Anticommutation bounds for Ising bonds with mixed axes on a strip of 8 edge-sharing triangles

With Pauli matrices X, Y, Z on 10 sites, H is the sum of
XᵢXⱼ on i–j = 2–3, 8–9
3ZᵢZⱼ on i–j = 1–3, 2–4, 3–4, 4–5, 4–6, 5–7, 6–7, 7–8, 7–9, 8–10
2YᵢYⱼ on i–j = 1–2, 3–5, 5–6, 6–8, 9–10
Bound its lowest eigenvalue E₀.

Bounds, including those on the stars' eigenvalues, are rounded outwards (lower ones down, upper ones up). Percentages come from the printed bounds.

The 17 terms alone give E₀ ≥ −2×1 − 10×3 − 5×2 = −42. If strings P anticommute in pairs, (Σ cP)² = Σ c². Split H into such groups, and add up their minima:
  X₂X₃ + 3Z₃Z₄ + 2Y₃Y₅ ≥ −√14
  X₈X₉ + 3Z₈Z₁₀ + 2Y₉Y₁₀ ≥ −√14
  3Z₂Z₄ + 2Y₁Y₂ ≥ −√13
  3Z₆Z₇ + 2Y₅Y₆ ≥ −√13
  3Z₇Z₈ + 2Y₆Y₈ ≥ −√13
  the 5 terms left, one by one, ≥ −15
So E₀ ≥ −2×√14 − 5×3 − 3×√13 ≥ −33.300.

Halving some terms between two groups does better:
  0.5X₂X₃ + 3Z₂Z₄ + Y₁Y₂ ≥ −√10.25
  0.5X₂X₃ + 3Z₃Z₄ + Y₃Y₅ ≥ −√10.25
  0.5X₈X₉ + 3Z₇Z₈ + Y₆Y₈ ≥ −√10.25
  0.5X₈X₉ + 3Z₈Z₁₀ + Y₉Y₁₀ ≥ −√10.25
  3Z₁Z₃ + Y₁Y₂ ≥ −√10
  3Z₄Z₅ + Y₃Y₅ ≥ −√10
  3Z₄Z₆ + Y₆Y₈ ≥ −√10
  3Z₅Z₇ + Y₅Y₆ ≥ −√10
  3Z₆Z₇ + Y₅Y₆ ≥ −√10
  3Z₇Z₉ + Y₉Y₁₀ ≥ −√10
So E₀ ≥ −4×√10.25 − 6×√10 ≥ −31.780.

Or split H into stars, each with half of each of one site's bonds. Their lowest eigenvalues are at least −1.803 for {1,10}, −1.871 for {2,9}, −3.202 for {3,8}, −6 for {4,7} and −3.606 for {5,6}, so E₀ ≥ −32.964.

From above, take a stabilizer state with Z₁Z₃ = Z₂Z₄ = Z₃Z₄ = Z₄Z₅ = Z₄Z₆ = Z₅Z₇ = Z₇Z₈ = Z₇Z₉ = Z₈Z₁₀ = −1. Then Z₆Z₇ = Z₄Z₅·Z₄Z₆·Z₅Z₇ = −1. The other 7 terms average 0, as each anticommutes with one of these (X₂X₃ with Z₁Z₃, X₈X₉ with Z₇Z₈, Y₁Y₂ with Z₁Z₃, Y₃Y₅ with Z₁Z₃, Y₅Y₆ with Z₄Z₅, Y₆Y₈ with Z₄Z₆, Y₉Y₁₀ with Z₇Z₉). So E₀ ≤ −10×3 = −30.

Diagonalization certifies −31.26205 ≤ E₀ ≤ −31.26204. Relative to that upper bound, the groups are 1.7% off, the stars 5.4% and the stabilizer state 4.0%. A moment bound minimizes ⟨H⟩ requiring only ⟨O†O⟩ ≥ 0, for O in the span of 1 and:
  the 30 single Paulis (57 moments after symmetry): no gain over −42
  the 17 terms, knowing only which anticommute (Lovász): E₀ ≥ −31.728, 1.5% off
  the terms, with their true products (67 moments): E₀ ≥ −31.728, 1.5% off
  + all strings on a site or bond (519 moments, 0.2 s): E₀ ≥ −31.2672, 0.017% off
  + products of touching terms (704 moments, 0.5 s): E₀ ≥ −31.2621, <0.001% off
  + products of any two terms (1339 moments, 2 s): E₀ ≥ −31.2621, <0.001% off

Uncertified means of each type of term:
term | Lovász | last relaxation | a ground state
XX | −0.105 | −0.105 | −0.105
ZZ | −0.945 | −0.959 | −0.959
YY | −0.315 | −0.228 | −0.228